Lower bounds from smaller clusters, for a biexciton with hole mass 2 and electron masses 5 and 1

Four point charges move in continuous three-dimensional space, with H = Σ pᵢ²/2mᵢ + Σᵢ<ⱼ qᵢqⱼ/rᵢⱼ and ħ = 1. Particles 1 to 4 have charges −1, +1, +1, −1 and masses 5, 2, 2, 1. E is the bottom of the spectrum, at zero total momentum, with identical particles symmetric in space. Labels such as 12 name groups of particles. Bound E by splitting H.

Bounds are rounded outwards (lower ones down, upper ones up). Gaps, and percentages of them, come from the printed numbers.

If H is split into pieces, E is at least the sum of their ground energies. An attraction −g/r with kinetic energy νk²/2, where the momentum k is conjugate to the separation, has the ground energy −g²/(2ν). An isolated pair has ν = 1/mᵢ + 1/mⱼ:
attracting pairs | g | ν | energy alone
12, 13 | 1 | 0.7 | −5/7
24, 34 | 1 | 1.5 | −1/3

Drop the repulsions (14, 23) and divide each particle's kinetic energy equally among its attractions. Rounded down, the pairs get ν₁₂ = ν₁₃ = 0.35; ν₂₄ = ν₃₄ = 0.75, so E ≥ −½[2 × 1/0.35 + 2 × 1/0.75] ≥ −4.1905. Better, particle 1 gives 0.5 to 12 and 0.5 to 13; 2 gives 0.9 to 12 and 0.1 to 24; 3 gives 0.9 to 13 and 0.1 to 34; 4 gives 0.5 to 24 and 0.5 to 34. Then ν₁₂ = ν₁₃ = ν₂₄ = ν₃₄ = 0.55, and E ≥ −½[4 × 1/0.55] ≥ −3.6364.

At zero total momentum p₁ can be eliminated, and any combination Σcₙpₙ with cⱼ − cᵢ = 1 (and c₁ = 0) is conjugate to the separation of i and j. A semidefinite program picks
k₁₂ = p₂ + 0.204p₃ + 0.423p₄, ν₁₂ = 0.604
k₁₃ = 0.204p₂ + p₃ + 0.423p₄, ν₁₃ = 0.604
k₂₄ = −0.261p₂ + 0.099p₃ + 0.739p₄, ν₂₄ = 0.899
k₃₄ = 0.099p₂ − 0.261p₃ + 0.739p₄, ν₃₄ = 0.899
To three decimals, Σνk² is 0.699p₂² + 0.699p₃² + 1.198p₄² + 0.4p₂·p₃ + 0.4p₂·p₄ + 0.4p₃·p₄, and twice the kinetic energy is 0.7p₂² + 0.7p₃² + 1.2p₄² + 0.4p₂·p₃ + 0.4p₂·p₄ + 0.4p₃·p₄. Unrounded, the latter minus the former is positive semidefinite. So E ≥ −½[2 × 1/0.604 + 2 × 1/0.899] ≥ −2.7680.

A triple can also keep part of a repulsion. Each takes a positive part of the kinetic form, which fixes its three ν (rounded here, with their shares of the isolated values; the rest of each is spent in triples that lack that pair). Its energy is at least inf (hφ)/φ for its Hamiltonian h and any φ > 0 (Barta). Here log φ is a polynomial of 255 terms in compactified distances, and Bernstein expansions verify the infimum. With optimized shares:
123: potential −0.64/r₁₂ − 0.64/r₁₃ + 0.7/r₂₃, with ν₁₂ = 0.4031 (58%), ν₁₃ = 0.4031 (58%), ν₂₃ = 0.2784 (28%). Its pair 12 alone would have −0.5081, and the triple is above −0.51403.
124 (and likewise 134): potential −0.36/r₁₂ − 0.59/r₂₄ + 0.5/r₁₄, with ν₁₂ = 0.2871 (41%), ν₂₄ = 0.6642 (44%), ν₁₄ = 0.1328 (11%). Its pair 24 alone would have −0.2620, and the triple is above −0.26357.
234: potential −0.41/r₂₄ − 0.41/r₃₄ + 0.3/r₂₃, with ν₂₄ = 0.6785 (45%), ν₃₄ = 0.6785 (45%), ν₂₃ = 0.0167 (1.7%). Its pair 24 alone would have −0.1239, and the triple is above −0.18008.
So E ≥ −0.51403 − 2 × 0.26357 − 0.18008 ≥ −1.2213.

Alternatively, keep all six forces. At each distance R of its nuclei, a hydrogen molecule's electrons lie above the clamped curve W(R), which includes 1/R and is bounded below separately. Let −ε(s) be the resulting lower bound on the nuclear motion sk²/2 + W, so that ε(0) = 1.1746. Reversing all charges, let 2 and 3 play the molecule's electrons, with an inverse mass of at least a = 0.5, and keep only the relative motion of 1 and 4, whose inverse masses, rounded down, add up to ν = 1.2. Scaling gives s = ν/a ≥ 2.4, and E ≥ −ε/a = −1.0118/0.5 ≥ −2.0236. Better, give a share θ of the whole potential to this molecule, with a = 0.496, and the rest to a second, of opposite charges, in which 1 and 4 play the electrons, with inverse mass b = 0.2. What is left lets the nuclei vibrate with s = (1.2 − 2b)/a ≥ 1.6 and (1 − 2a)/b ≥ 0.04. So E ≥ −1.0118θ²/a − 1.1181(1 − θ)²/b, whose maximum, near θ = 0.733, is at least −1.4946. The value ε = 1.0118 isn't set by the well, but is all that is proved about W beyond R = 170.

From above, 200 correlated Gaussians give E ≤ −1.0847, in ball arithmetic. Relative to that energy:
pieces | E ≥ | gap | seconds
pairs, equal shares | −4.1905 | 286% | –
pairs, tuned shares | −3.6364 | 235% | –
pairs, mixed momenta | −2.7680 | 155% | 0.03
triples | −1.2213 | 13% | 75
one hydrogen molecule | −2.0236 | 87% | –
two hydrogen molecules | −1.4946 | 38% | –
Thus −1.2213 ≤ E ≤ −1.0847, from the row for triples. Triples close 92% of the gap that pairs leave.

The rest is uncertified. The triples' own trial energies add up to −1.2118, so up to about 7.0% of their gap comes from bounding them, and the rest from the splitting. With the repulsions dropped, the best triples would give about −2.70. In the Gaussian state the repulsion is 0.429 (14) and 0.489 (23), or 55% of the pairs' gap of 1.6833. Each triple's mean in that state exceeds its bound. The last column is the loss, relative to |E|, of the best splitting without that triple and its copies.
triple | mean | excess, over all copies | loss without it
123 | −0.48619 | 0.02784 | 35%
124 (×2) | −0.22816 | 0.07082 | 53%
234 | −0.14224 | 0.03784 | 13%

The relaxations' optimal ⟨1/r⟩, beside the Gaussian state's:
pairs | coupling | pairs' optimum | triples' optimum | Gaussians
12, 13 | −1 | 1.66 | 1.0 | 0.998
14 | +1 | dropped | 0.36 | 0.429
23 | +1 | dropped | 0.38 | 0.489
24, 34 | −1 | 1.11 | 0.58 | 0.546